Exactly solvable pieces for the spin-1 Heisenberg model on the J₁–J₂ kagome lattice, J = (1, 3/4)

Spins 1 sit on the infinite J₁–J₂ kagome lattice. Its 2D cell has three sites (A1 to A3), and A2(1,−1) is A2 shifted by (1,−1) cells. Each cell's twelve bonds form two symmetry classes:
class 1, J₁ = 1: A1–A2, A1–A2(1,−1), A1–A3, A1–A3(0,−1), A2–A3, A2–A3(−1,0) (first neighbours, making a connected net)
class 2, J₂ = 3/4: A1–A2(1,0), A1–A2(0,−1), A1–A3(−1,0), A1–A3(1,−1), A2–A3(0,−1), A2–A3(−1,1) (second neighbours, making separate nets)
H = Σ J Sᵢ·Sⱼ counts each bond once, with ħ = 1. Bound the ground-state energy per site, e.

Decimal bounds are rounded outwards (lower ones down, upper ones up). Gaps and percentages come from the printed numbers.

Let cₖ be the mean of ⟨S·S⟩ over class k. The classes have 2 and 2 bonds per site, so e = 2c₁ + (3/2)c₂. An operator inequality on a small piece, averaged over its symmetry copies, constrains c₁ and c₂ in any state. Minimizing e under such constraints gives a lower bound. A piece's sites are numbered as listed, and a sum of spins shares its letter with its quantum number.

Single bonds allow −2 ≤ c₁, c₂ ≤ 1, so e ≥ −7, with the optimum c = (−2, −2).

Stars.
(a) On the four-arm star {A1, A2, A3, A3(0,−1), A2(1,−1)}, K = S₂+S₃+S₄+S₅ and T = S₁+K give S₁·K = (1/2)T(T+1) − (1/2)K(K+1) − 1, with minimum −5 at (K, T) = (4, 3) (next −4 at (3, 2), then −3 at (2, 1)). Its four bonds of class 1 give 4c₁ ≥ −5, which the last optimum's −8 violates.
(b) On the eight-arm star {A1, A2, A3, A2(1,0), A2(0,−1), A3(−1,0), A3(0,−1), A2(1,−1), A3(1,−1)}, K = S₂+…+S₉ and T = S₁+K give S₁·K = (1/2)T(T+1) − (1/2)K(K+1) − 1, with minimum −9 at (K, T) = (8, 7) (next −8 at (7, 6), then −7 at (6, 5)). Its bonds 1–2, 1–3, 1–7, 1–8 (class 1) and 1–4, 1–5, 1–6, 1–9 (class 2) give 4c₁ + 4c₂ ≥ −9, which the last optimum's −16 violates.
By (a) and (b), e = (1/8)(4c₁) + (3/8)(4c₁ + 4c₂) ≥ −5/8 − 27/8 = −4, now at c = (−5/4, −1).

Simplices.
(c) On the triangle {A1, A2(1,0), A3(1,−1)}, T = S₁+S₂+S₃ gives S₁·S₂ + S₁·S₃ + S₂·S₃ = (1/2)T(T+1) − 3, with minimum −3 at T = 0 (next −2 at 1, then 0 at 2). Its three bonds of class 2 give 3c₂ ≥ −3, which the last optimum's −3 just meets.
(d) The triangle {A1, A3, A2(1,0)} has the levels of (c). Its bonds 1–2, 2–3 (class 1) and 1–3 (class 2) give 2c₁ + c₂ ≥ −3, which the last optimum's −7/2 violates.
By (c) and (d), e = (1/6)(3c₂) + (2c₁ + c₂) ≥ −1/2 − 3 = −7/2, now at c = (−1, −1).

Complete multipartite pieces gain nothing, as c = (−1, −1) still satisfies all 3 inequalities kept for these pieces, which aren't listed here.

Pieces with weighted inner bonds.
(e) On the four-triangle windmill {A1, A2, A3(−1,0), A3, A2(1,0), A2(0,−1), A3(0,−1), A2(1,−1), A3(1,−1)}, K = S₂+S₃, L = S₄+S₅, M = S₆+S₇, N = S₈+S₉, P = K+L+M+N and T = S₁+P give 2S₁·P + S₈·S₉ + S₆·S₇ + S₄·S₅ + S₂·S₃ = T(T+1) − P(P+1) + (1/2)N(N+1) + (1/2)M(M+1) + (1/2)L(L+1) + (1/2)K(K+1) − 10, with minimum −14 at (K, L, M, N, P, T) = (1, 1, 1, 1, 4, 3), (1, 1, 1, 2, 5, 4), (1, 1, 2, 2, 6, 5), (1, 2, 2, 2, 7, 6) and (2, 2, 2, 2, 8, 7) (next −13), up to swapping like groups of sites. Its eight class-1 and four class-2 bonds, counted with their weights, give 12c₁ + 8c₂ ≥ −14, which the last optimum's −20 violates.
(f) The four-triangle windmill {A1, A2, A3(0,−1), A3, A2(1,−1), A2(1,0), A3(1,−1), A2(0,−1), A3(−1,0)} has the levels of (e). Its four class-1 and eight class-2 bonds, counted with their weights, give 8c₁ + 12c₂ ≥ −14, which the last optimum's −20 violates.
By (e) and (f), e = (3/20)(12c₁ + 8c₂) + (1/40)(8c₁ + 12c₂) ≥ −21/10 − 7/20 = −49/20, now at c = (−7/10, −7/10).

Trial states give upper bounds.
Point the spins in a plane, with A1 at 0°, A2 at 120°, A3 at 240° in every cell. Then c₁ = cos 120° and c₂ = cos 120°, so e ≤ −7/4 = −1.75.
Put A3 down and A1 and A2 up in every cell. Then 4 of 6 and 4 of 6 bonds are antiparallel, so c = (−1/3, −1/3) and e ≤ −7/6 < −1.1666.
On each antiparallel bond, with i up and j down, now apply exp(−2iθ SˣᵢSʸⱼ), and write s = sin θ, u = cos θ. These gates commute, and a partner of spin S shortens a site's mean spin by u^(2S). Summing 2S over a site's partners gives m = 8 (A1, A2) and 16 (A3). With g = uᵐ⁻¹, a gated bond's ⟨S·S⟩ is multiplied by gᵢgⱼ + s(gᵢ + gⱼ), and any other's by u^(2S) for each partner that its ends don't share:
  c₁ = (1/3)u⁴ − (2/3)u²² − (2/3)su⁷ − (2/3)su¹⁵
  c₂ = (1/3)u⁸ − (2/3)u²² − (2/3)su⁷ − (2/3)su¹⁵
At s = 0.1, c ≈ (−0.39638, −0.40288) and e ≤ −1.3970.

Each row keeps the pieces above it, except in the last column. Gaps run from the exact fractions above to the −7/4 of the coplanar state, relative to its magnitude.
pieces added | inequalities kept for these pieces (the strongest for each left side) | e ≥ | gap | e ≥ from these and single bonds
single bonds | 4 | −7.0000 | 300% | −7.0000
stars | 7 | −4.0000 | 129% | −4.0000
simplices | 3 | −3.5000 | 100% | −3.5000
complete multipartite pieces | 3 | −3.5000 | 100% | −4.5000
pieces with weighted inner bonds | 64 | −2.4500 | 40% | −2.4500
The last column also rests on:
  4c₁ + 2c₂ ≥ −8, from equal weights on the complete bipartite graph of 2 + 3 sites {A1, A2, A3, A3(−1,0), A3(0,−1)}
  4c₁ + 4c₂ ≥ −10, from equal weights on the complete bipartite graph of 2 + 4 sites {A1, A1(1,0), A3, A2(1,0), A2(1,−1), A3(1,−1)}
  for complete multipartite pieces, e = (1/4)(4c₁ + 2c₂) + (1/4)(4c₁ + 4c₂) ≥ −2 − 5/2 = −9/2
Of the inequalities kept in all rows together, 69 aren't printed above, as no bound in the table needs them.

So −2.4500 ≤ e ≤ −1.7500. The coplanar state, with c = (−1/2, −1/2), leaves slack 4 in (e) and 4 in (f). Multiplied by 3/20 and 1/40, that is 86% and 14% of the gap of 7/10. With e ≤ −7/4, single bonds and the lettered inequalities force −1.250 ≤ c₁ ≤ −0.125; −1.000 ≤ c₂ ≤ 0.500.

Varying J₂ alone also uses:
  10c₁ ≥ −8, from weights 2 (1–2, 1–3, 1–4, 1–5) and 1 (2–3, 4–5) on the bow tie {A1, A2, A3, A3(0,−1), A2(1,−1)}
  10c₂ ≥ −8, from weights 2 (1–2, 1–3, 1–4, 1–5) and 1 (2–3, 4–5) on the bow tie {A1, A2(1,0), A3(1,−1), A2(0,−1), A3(−1,0)}
  14c₁ + 2c₂ ≥ −12, from weights 3 (1–2, 1–3, 1–4, 1–5) and 1 (2–4, 2–5, 3–4, 3–5) on the square pyramid {A1, A2, A2(1,−1), A3, A3(0,−1)}
The bound is then a broken line:
J₂ | optimal c | e ≥
0 to 1/7 | (−4/5, −2/5) | −8/5 − (4/5)J₂
1/7 to 2/3 | (−17/22, −13/22) | −17/11 − (13/11)J₂
2/3 to 3/2 | (−7/10, −7/10) | −7/5 − (7/5)J₂
3/2 to 2 | (−11/20, −4/5) | −11/10 − (8/5)J₂